Bounds on the charge gap of a truncated tetrahedron in the Hubbard model

The 12 sites have one orbital each, and the 18 bonds are 1–2–…–12, 1–3, 1–10, 2–7, 4–12, 5–12, 6–8 and 9–11. The Hamiltonian is H = −t Σ hᵢⱼ + U Σ nᵢ↑nᵢ↓, where hᵢⱼ = Σσ (c†ᵢσ cⱼσ + h.c.) hops along a bond. Here t = 1 and U = 3, so energies are in units of t.

E(N) is the lowest energy of this finite lattice model with N electrons and any spin. We bound Δ = E(13) + E(11) − 2E(12).

Bounds are rounded outwards (lower ones down, upper ones up, after a tiny safety margin that can shift even round values). Differences and percentages come from the printed numbers.

The one-electron levels are −3, −2 (three times), 0 (twice), 1 (three times) and 2 (three times), so 12 free electrons close a shell below a gap of 1.000.

energy | N = 11 | N = 12 | N = 13 | second difference
free electrons | −18.000 | −18.000 | −17.000 | 1.000
least interaction energy | 0 | 0 | 3 | 3
best determinant found (upper bounds) | −10.534 | −9.027 | −6.716 | 0.804
Lanczos vector (upper bounds) | −11.899 | −10.572 | −8.060 | 1.185

The Lanczos vectors have spins 1/2, 0 and 1/2. To prove Δ > 0, lower bounds on E(11) and E(13) must add up to more than 2×(−10.572) = −21.144. For each N we minimize ⟨H⟩ over moments for which ⟨A†B⟩ is a positive semidefinite matrix and ⟨A†(Σnᵢ − N)⟩ = 0, averaging over the 24 permutations of the sites that preserve H, and verify the dual solution in interval arithmetic. For N = 11 and 13 every multiplet has a member with total Sᶻ = ½, so that is fixed too. Rung 0 draws A and B from 1, cᵢσ, nᵢ, nᵢ↑nᵢ↓, cᵢ↑cᵢ↓ and the spins Sᵢ, and each later rung adds a family, all together with adjoints, spin-rotated images and i ↔ j.

rung | added | most moments | seconds | E(11) ≥ | E(12) ≥ | E(13) ≥ | Δ ≥ | Δ ≤
0 | – | 56 | 0.1 | −18.001 | −18.001 | −14.001 | −10.858 | 16.043
1 | nᵢ↓cᵢ↑ on the 12 sites | 78 | 0.1 | −13.260 | −11.904 | −9.654 | −1.770 | 3.849
2 | Sᶻᵢcⱼ↑ + S⁻ᵢcⱼ↓ on the 18 bonds | 200 | 0.5 | −12.483 | −11.066 | −8.823 | −0.162 | 2.173
3 | Sᶻᵢcₖ↑ + S⁻ᵢcₖ↓ on the 24 pairs i, k two bonds apart | 522 | 3.6 | −12.383 | −10.924 | −8.702 | 0.059 | 1.889
4 | nᵢcⱼ↑ on the 18 bonds | 827 | 19 | −12.332 | −10.899 | −8.671 | 0.141 | 1.839
5 | c†ᵢσ cⱼσ′ and cᵢσ cⱼσ′ on the 18 bonds | 998 | 16 | −12.322 | −10.895 | −8.660 | 0.162 | 1.831
6 | c†ⱼ↓cᵢ↑cᵢ↓ on the 18 bonds | 1368 | 20 | −12.235 | −10.824 | −8.601 | 0.308 | 1.689

Rung 3 is the first to prove Δ > 0. By the last, 12 electrons are favoured over both 11 and 13 for every chemical potential between −10.572 + 12.235 = 1.663 and −8.601 + 10.572 = 1.971. The last brackets on the three energies are 0.336, 0.252 and 0.541 wide, which makes that on Δ 1.381 wide, or 117% of the trial states' |Δ|.

Rung 6 gives these bounds when it is told less about the sector.

rung 6 with | E(11) ≥ | E(12) ≥ | E(13) ≥ | Δ ≥ | Δ ≤
no condition on Sᶻ | −12.281 | −10.824 | −8.685 | 0.178 | 1.689
only ⟨Σnᵢ⟩ = N | −12.281 | −10.824 | −8.685 | 0.178 | 1.689

These are some of the last rung's uncertified moments, with the symmetry-averaged trial states' in brackets.

moment | N = 11 | N = 12 | N = 13
⟨n₁⟩ | 0.917 (0.917) | 1.000 (1.000) | 1.083 (1.083)
Σ⟨nᵢ↑nᵢ↓⟩ | 1.413 (1.569) | 1.812 (1.942) | 2.274 (2.478)

Around other electron numbers, rung 6 gives:

N | E(N) ≥ | E(N) ≤ | Δ ≥ | trial Δ | Δ ≤
8 | −14.996 | −14.939 | – | – | –
9 | −14.308 | −14.099 | −0.272 | 0.123 | 0.541
10 | −13.474 | −13.136 | −0.271 | 0.274 | 0.950
11 | −12.235 | −11.899 | −0.500 | 0.090 | 0.762
12 | −10.824 | −10.572 | 0.308 | 1.185 | 1.689
13 | −8.601 | −8.060 | −0.810 | −0.010 | 1.072
14 | −6.106 | −5.558 | −0.636 | 0.394 | 1.490
15 | −3.151 | −2.662 | −0.667 | 0.323 | 1.301
16 | 0.115 | 0.557 | – | – | –